Frustrating spins 1 on a doubly bridged pair of tetrahedra

All 8 sites have spin s = 1. H = Σ J Sᵢ·Sⱼ over 14 bonds:
J = 2 on 3–6, 4–5
J = 1 on 1–3, 2–3, 3–4, 5–6, 5–7, 5–8
J = x on 1–2, 1–4, 2–4, 6–7, 6–8, 7–8
As x rises from 0, bound the first point x* at which the ground state's total spin changes.

Bounds are rounded outwards (lower ones down, upper ones up), and the intercepts and slopes of the states' lines are rounded up. Percentages come from the printed bounds.

Write H = A + xB. For x ≤ 0, Lieb–Mattis applies to the sublattices {1,2,4,6,7,8} and {3,5}, of spins 6×1 = 6 and 2×1 = 2, so S = 4. Let E be the lowest energy with S = 4, and F that of the other 8 sectors. Certified diagonalization (<0.1 s) gives, at x = 0:
S | multiplets | energy ≥ | slope ⟨B⟩ ≤
0 | 91 | −10.425 | −0.317
1 | 232 | −10.927 | 1.255
2 | 280 | −11.491 | 2.700
3 | 238 | −12.050 | 4.127
4 | 154 | −12.593 | 5.561
5 | 76 | −8.531 | 5.447
6 | 28 | −3.547 | 5.410
7 | 7 | 2.627 | 5.632
The one sector left out has energy ≥ 9.999.

Split B into solvable pieces, with S(…) summing spins:
  0.5 S(1,2,4)² ≥ 0; likewise S(6,7,8)²
Subtract the squares' s(s+1) terms, 3×2 = 6. So B ≥ −6. By Weyl, F ≥ −12.05 − 6x while E's state at x = 0 gives E ≤ −12.592 + 5.561x, so x* ≥ 0.542/11.561 ≥ 0.0468.

E and F are concave, so they lie above their chords and below their states' lines ⟨A⟩ + x⟨B⟩. The spin holds while one of E's lines is under F's chords, and has changed once one of F's lines is under E's chords. A coarse scan first finds the spin changed at x = 0.5, so start there.
x = 0.5: E ≥ −9.897 with line −12.467 + 5.143x, and F ≥ −11.292 (S = 0) with line −9.291 − 3.999x.
  −12.592 + 5.561x minus F's chord is −0.542 at 0 and 1.4805 at 0.5, so x* ≥ 0.5×0.542/2.0225 ≥ 0.13.
  −9.291 − 3.999x minus E's chord is 3.302 at 0 and −1.3935 at 0.5, so x* ≤ 0.5×3.302/4.6955 ≤ 0.36.
x = 0.2: E ≥ −11.491 with line −12.58 + 5.447x, and F ≥ −11.276 (S = 3) with line −11.996 + 3.605x.
  [0, 0.2] is safe: at worst, at 0.2, −11.490 < −11.276.
  −12.58 + 5.447x minus F's chord is −0.2146 at 0.2 and 1.4355 at 0.5, so x* ≥ 0.2 + 0.3×0.2146/1.6501 ≥ 0.239.
  −11.996 + 3.605x minus E's chord is 0.216 at 0.2 and −0.2965 at 0.5, so x* ≤ 0.2 + 0.3×0.216/0.5125 ≤ 0.327.
x = 0.3: E ≥ −10.95 with line −12.56 + 5.37x, and F ≥ −10.929 (S = 3) with line −11.926 + 3.327x.
  [0.2, 0.3] is safe: at worst, at 0.3, −10.949 < −10.929.
  −12.56 + 5.37x minus F's chord is −0.02 at 0.3 and 1.417 at 0.5, so x* ≥ 0.3 + 0.2×0.02/1.437 ≥ 0.3027.
  −11.926 + 3.327x minus E's chord is 0.0221 at 0.3 and −0.3655 at 0.5, so x* ≤ 0.3 + 0.2×0.0221/0.3876 ≤ 0.3115.
x = 0.315: E ≥ −10.8694 with line −12.5567 + 5.3568x, and F ≥ −10.8916 (S = 2) with line −10.743 − 0.4715x.
  −12.5567 + 5.3568x minus F's chord is −0.02066 at 0.3 and 0.022292 at 0.315, so x* ≥ 0.3 + 0.015×0.02066/0.042952 ≥ 0.3072.
  −11.926 + 3.327x minus E's chord is 0.0221 at 0.3 and −0.008595 at 0.315, so x* ≤ 0.3 + 0.015×0.0221/0.030695 ≤ 0.3108.
x = 0.31: E ≥ −10.8962 with line −12.558 + 5.3613x, and F ≥ −10.8996 (S = 3) with line −11.6267 + 2.3458x.
  −12.5567 + 5.3568x minus F's chord is −0.02066 at 0.3 and 0.003508 at 0.31, so x* ≥ 0.3 + 0.01×0.02066/0.024168 ≥ 0.3085.
  −11.6267 + 2.3458x minus E's chord is 0.02704 at 0.3 and −0.003302 at 0.31, so x* ≤ 0.3 + 0.01×0.02704/0.030342 ≤ 0.3090.

So 0.3085 ≤ x* ≤ 0.3090. The width is 0.16% of the lower end, and Weyl's bound reached 15% of that end. To first order in x, S = 0 would cross at (−10.425 + 12.593)/(5.561 + 0.317) ≈ 0.369. Classical spins start to cant near 0.333. Further diagonalization finds a ground state with S = 3 at x = 0.31; S = 0 at x = 0.5, 1, 1.5, 2, 3, 5 and 10.